A perturbation series with a proved remainder for a hindered plane rotor

A plane rotor has H = −d²/dθ² + V with V = gP and P = 2 cos θ + cos 3θ, on 2π-periodic functions and in units of its rotational constant. E₀ is its lowest energy. Enclose E₀ for every g ≥ 0.

Bounds are rounded outwards (lower ones down, upper ones up). Percentage gaps come from the rounded numbers as printed.

The ground state has no node, so work among states even in θ. Put c = cos θ ∈ [−1, 1].

For W = w(c) sin θ, E₀ lies between the extremes of the local energy of exp(−∫W), U = V + W′ − W², where W′ = cw − (1 − c²)dw/dc. Expand W = gW₁ + g²W₂, and make U constant order by order. At order k, Wₖ′ must be a source's mean minus that source, where ⟨cⁿ⁺²⟩/⟨cⁿ⟩ = (n + 1)/(n + 2) and odd moments vanish.

Order 1. The source is P = 4c³ − c, with mean 0. So W₁′ = c − 4c³ and W₁ = (−4c²/3 − 5/3) sin θ.

Order 2. The source is −W₁² = 16c⁶/9 + 8c⁴/3 − 5c²/3 − 25/9, with mean 5/9 + 1 − 5/6 − 25/9 = −37/18. So W₂′ = −16c⁶/9 − 8c⁴/3 + 5c²/3 + 13/18 and W₂ = (−8c⁵/27 − 28c³/27 − 13c/18) sin θ.

What remains is U = −37g²/18 + g³A − g⁴W₂², with A = −2W₁W₂ = 64c⁹/81 + 80c⁷/27 + 44c⁵/27 − 241c³/81 − 65c/27. Now
  A + 7/3 = (c − 3/4)²[(c + 1)[(c + 1/4)²[64c⁴/81 + 104c²/27 + (625/108 − 4c/81)] + (68/27 − 35c/108)] + 811/1728] + (115/256 − 12353c/27648) ≥ 0
  7/3 − A = (c + 3/4)²[(1 − c)[(c − 1/4)²[64c⁴/81 + 104c²/27 + (4c/81 + 625/108)] + (35c/108 + 68/27)] + 811/1728] + (12353c/27648 + 115/256) ≥ 0
and as |cⁿ sin θ| ≤ √(nⁿ/(n + 1)ⁿ⁺¹), |W₂| ≤ (1/54)(50√5/27 + 21√3/2 + 39/2) ≤ √(7/10). So
  −37g²/18 − 7g³/3 − 7g⁴/10 ≤ E₀ ≤ 7g³/3 − 37g²/18

At three couplings, the last bounds on E₀ and their gap as a share of the second-order term are
g | lower | upper | numerical (uncertified) | size of that term | gap
1/32 | −0.002080 | −0.001936 | −0.002005 | 0.00201 | 7.2%
1/8 | −0.0369 | −0.0275 | −0.0314 | 0.0321 | 29%
1/2 | −0.85 | −0.22 | −0.41 | 0.514 | 123%